Width of the first band of the optical superlattice cos 2x + cos 8x

An atom on the infinite line has H = −d²/dx² + V with V = cos 2x + cos 8x, of period π, in recoil units. Bound the width of band 1, counting the lowest as 1.

Bounds are rounded outwards (lower ones down, upper ones up). Percentages, and bounds on the width for this V, come from the printed numbers.

V is even, so by Floquet theory gap n lies between the levels aₙ and bₙ that grow out of cos nx and sin nx. Band 1 runs from a₀ to min(a₁, b₁), and bounding all three as below shows that these are a₀ and b₁. Subdividing the period proves V ≥ v = −1.73, against −2 from the amplitudes alone.

a₀ is the lowest level among 1, cos 2x, cos 4x, …, where
V × 1 = cos 2x + cos 8x
V cos 2x = 0.5 + 0.5 cos 4x + 0.5 cos 6x + 0.5 cos 10x
V cos 4x = 0.5 cos 2x + 0.5 cos 4x + 0.5 cos 6x + 0.5 cos 12x
Twice the mean of f(H − E)g, for f and g up to cos 4x, is the matrix

  [−2E, 1, 0]
  [1, 4 − E, 0.5]
  [0, 0.5, 16.5 − E]

At E = −0.121 its pivots in Gaussian elimination (exact in sign) are 0.242, −0.0112 and 38.9. As one is negative, min–max gives a₀ < −0.121. On the omitted waves H − E ≥ q² + v − E, where q ≥ 6 is the wave number. So the Schur complement is at least the matrix minus Σ uuᵀ/(q² + v − E), with u each wave's column of couplings. For the lower bound take E = −0.13:

omitted | u | denominator
cos 6x | (0, 0.5, 0.5) | 36 − 1.73 + 0.13 = 34.4
cos 8x | (1, 0, 0) | 64 − 1.73 + 0.13 = 62.4
cos 10x | (0, 0.5, 0) | 100 − 1.73 + 0.13 = 98.4
cos 12x | (0, 0, 0.5) | 144 − 1.73 + 0.13 = 142.4

The entries that change are
(1, 1): 0.26 − 1/62.4 ≈ 0.2439744
(2, 2): 4.13 − 0.25/34.4 − 0.25/98.4 ≈ 4.1201919
(2, 3): 0.5 − 0.25/34.4 ≈ 0.4927326
(3, 3): 16.63 − 0.25/34.4 − 0.25/142.4 ≈ 16.6209769

The pivots become 0.244, 0.0214 and 5.28. As none is negative, a₀ ≥ −0.13.

b₁ is the lowest level among sin x, sin 3x, sin 5x, …, where
V sin x = −0.5 sin x + 0.5 sin 3x − 0.5 sin 7x + 0.5 sin 9x
V sin 3x = 0.5 sin x + 0.5 sin 11x
V sin 5x = 0.5 sin 7x + 0.5 sin 13x
Up to sin 5x the matrix is

  [0.5 − E, 0.5, 0]
  [0.5, 9 − E, 0]
  [0, 0, 25 − E]

At E = 0.471 its pivots are 0.0290, −0.0917 and 24.5. As one is negative, b₁ < 0.471. For the lower bound take E = 0.462:

omitted | u | denominator
sin 7x | (−0.5, 0, 0.5) | 49 − 1.73 − 0.462 = 46.808
sin 9x | (0.5, 0, 0) | 81 − 1.73 − 0.462 = 78.808
sin 11x | (0, 0.5, 0) | 121 − 1.73 − 0.462 = 118.808
sin 13x | (0, 0, 0.5) | 169 − 1.73 − 0.462 = 166.808

The entries that change are
(1, 1): 0.038 − 0.25/46.808 − 0.25/78.808 ≈ 0.0294868
(1, 3): 0 + 0.25/46.808 ≈ 0.0053410
(2, 2): 8.538 − 0.25/118.808 ≈ 8.5358958
(3, 3): 24.538 − 0.25/46.808 − 0.25/166.808 ≈ 24.5311603

The pivots become 0.0295, 0.0575 and 24.4. As none is negative, b₁ ≥ 0.462.

So 0.583 ≤ b₁ − a₀ ≤ 0.601. With other numbers of waves in each sector:

waves | a₀ | b₁ | uncertainty/width | time
1 | [−0.21, 0.01] | [0.454, 0.501] | 45% | 2 ms
2 | [−0.1299, −0.1213] | [0.4621, 0.4707] | 2.9% | 2 ms
3 | [−0.1299, −0.1217] | [0.4621, 0.4707] | 2.8% | 2 ms
4 | [−0.1299, −0.1219] | [0.4623, 0.4656] | 1.9% | 2 ms
5 | [−0.129621, −0.129537] | [0.4623884, 0.4623975] | 0.016% | 2 ms
6 | [−0.12961867, −0.12961848] | [0.46238856, 0.46238872] | 5.9×10⁻⁵% | 2 ms

The width therefore lies in [0.59200704, 0.59200739], about 59% of the free value 1 − 0.

A band's Wannier function is centred on x = 0 if its two edges have the same parity, and on π/2 otherwise (Kohn, Zak). Certified with up to 24 waves, and rounded outwards:

band | bottom | top | centre
1 | a₀ ≥ −0.130 | b₁ ≤ 0.463 | π/2
2 | a₁ ≥ 1.458 | b₂ ≤ 3.968 | π/2
3 | a₂ ≥ 4.092 | a₃ ≤ 8.969 | 0

Changing one amplitude:

amplitude of cos 8x | width of band 1
−1 | [0.591, 0.592]
0 | [0.592, 0.593]
0.5 | [0.592, 0.593]
1 | [0.592, 0.593]
2 | [0.590, 0.591]
3 | [0.588, 0.589]